Ising model on the AlB₂-type lattice, with J₁, J₂, W and h

The infinite AlB₂-type lattice consists of the integer points (x, y, z) with z even and x − y divisible by 3 (type A), or z odd and x − y not divisible by 3 (type B), with metric R² = 2x² + 2xy + 2y² + z². Each site has a spin σ = ±1, and H = Σ J σᵢσⱼ + Σ W σᵢσⱼσₖ − Σ h σᵢ, counting each pair once, with couplings labelled by symmetry class. W acts on every image of the triangle (0,0,0), (1,0,1), (0,0,2) (2 per site).

class | R² | example | pairs per site
1 | 2 | (1,0,1) to (0,1,1), B–B | 1
2 | 3 | (0,0,0) to (1,0,1), A–B | 4

Bound the ground-state energy per site, E₀, for (J₁, J₂, W, h) = (3, 1, 1, 1), (−4, 1, 1, 8) and (−3, 3, 1, 3).

With spatial averages M = ⟨σ⟩, C = ⟨σᵢσⱼ⟩ and T = ⟨σᵢσⱼσₖ⟩, the energy per site is E = J₁C₁ + 4J₂C₂ + 2WT − (1/3)hM_A − (2/3)hM_B. An inequality that holds in every state of a small cluster can be averaged over all the cluster's symmetry images. That makes it a linear constraint on these moments in any configuration, periodic or not. Below, a, b, c, … are the values on a cluster's sites, in order, and brackets give the classes of their pairs. Each step adds a constraint that the last optimum violates, and minimizes E again. The steps were picked from a wider search, with the final certificate known.

For (3, 1, 1, 1), E = −(1/3)M_A − (2/3)M_B + 3C₁ + 4C₂ + 2T. Term by term, E ≥ −10 at the moments (M_A, M_B, C₁, C₂, T) = (1, 1, −1, −1, −1).
On the pair a (0,0,0), b (1,0,1) [types AB; in class 2], L₁ = ⟨(1−a)(1−b)⟩ = 1 − M_A − M_B + C₂ ≥ 0. It was −2 at the last optimum; now linear programming gives E ≥ −28/3 at (−1, 1, −1, −1, −1).
On (1,0,1), (0,1,1) [types BB; in class 1], L₂ = ⟨(1−a)(1−b)⟩ = 1 − 2M_B + C₁ ≥ 0. It was −2; now E ≥ −9 at (0, 0, −1, −1, −1).
On the triangle a (0,0,0), b (1,0,1), c (0,1,1) [types ABB; bc in class 1; ab, ac in 2], ⟨(a+b+c)²⟩ = 3 + 2C₁ + 4C₂ ≥ 1, as the sum is odd, so L₃ = 1 + C₁ + 2C₂ ≥ 0. It was −2; now E ≥ −16/3 at (1, 0, −1, 0, −1).
On (0,0,0), (1,0,1), (0,0,2) [types ABA], add these lines, whose means follow the arrows:
  −(a + c) → −2M_A
  −(ab + bc) → −2C₂
  2abc → 2T
Over 2³ states the least sum is −2, so L₄ = 1 − M_A − C₂ + T ≥ 0. It was −1; now E ≥ −5 at (0, 0, −1, 0, −1).
On the tetrahedron a (0,0,0), b (1,0,1), c (0,1,1), d (0,0,2) [types ABBA], add:
  bc → C₁
  abd + acd → 2T
Over 2⁴ states the least sum is −1, so L₅ = 1 + C₁ + 2T ≥ 0. It was −2; now E ≥ −10/3 at (1, 0, −1, 0, 0).
The certificate is E + 10/3 = (1/3)L₁ + (1/6)L₂ + (11/6)L₃ + L₅, in which no term is negative. From above, a search of periodic cells suggests σ = −1 only where x − y ≡ 1 mod 3 (3-site cell). Per cell 3 of 3 and 6 of 12 pairs are antiparallel, which matches the optimum, so E₀ = −10/3.
Relative to the ordering energy (a uniformly random configuration’s energy minus this one’s), 10/3, the gap went 200%, 180%, 170%, 60%, 50%, 0, and dropping one constraint reopens it to 20% (L₁), 10% (L₂), 110% (L₃) or 50% (L₅). For general couplings the multipliers are h/3 on L₁, h/6 on L₂, (12J₂ − h)/6 on L₃, W on L₅ and J₁ − 2J₂ − W on (1 + C₁). Varying h alone, the proof holds for 0 ≤ h ≤ 12. Above 12 the structure is beaten by σ = −1 only where z ≡ 0 mod 4 (6-site cell), with moments (0, 1, 1, 0, −1).

For (−4, 1, 1, 8), E = −(8/3)M_A − (16/3)M_B − 4C₁ + 4C₂ + 2T. With L₁ to L₅, E ≥ −38/3 at (−1, 1, 1, −1, −1).
On the sites of L₄, add:
  a + c → 2M_A
  ab + bc → 2C₂
  2abc → 2T
Over 2³ states the least sum is −2, so L₆ = 1 + M_A + C₂ + T ≥ 0. It was −2; now E ≥ −34/3 at (0, 1, 1, 0, −1).
The certificate is E + 34/3 = (10/3)L₁ + (2/3)L₆ + 2(1 − M_B) + 4(1 − C₁) + (4/3)(1 + T). Take σ = −1 only where z ≡ 0 mod 4 (6-site cell). Per cell 0 of 6 and 12 of 24 pairs are antiparallel, which matches the optimum, so E₀ = −34/3.
Relative to the ordering energy, 34/3, the gap went 12%, 0, and dropping one constraint reopens it to 59% (L₁) or 12% (L₆). As M_A = −(1/2)L₁ + (1/2)L₆ + (1/2)(1 − M_B) − (1/2)(1 + T), any configuration within ε of E₀ has −(3/8)ε ≤ M_A ≤ (3/4)ε.

For (−3, 3, 1, 3), E = −M_A − 2M_B − 3C₁ + 12C₂ + 2T. With L₁ to L₆, E ≥ −16 at (1, −1, 1, −1, −1).
The certificate is E + 16 = 2L₁ + L₆ + 3(1 − C₁) + 9(1 + C₂) + (1 + T). Take σ = +1 on type A and σ = −1 on type B. Per cell 0 of 3 and 12 of 12 pairs are antiparallel, which matches the optimum, so E₀ = −16.
Relative to the ordering energy, 16, dropping one constraint reopens the gap to 25% (L₁) or 13% (L₆). For general couplings the multipliers are 2h/3 on L₁, h/3 on L₆, −J₁ on (1 − C₁), 4J₂ − h on (1 + C₂) and (6W − h)/3 on (1 + T). Varying h alone, the proof holds for 0 ≤ h ≤ 6. Above 6 the structure is beaten by σ = −1 on type A and σ = +1 on type B, with moments (−1, 1, 1, −1, 1).

The searches whose results were kept took 0.8 s.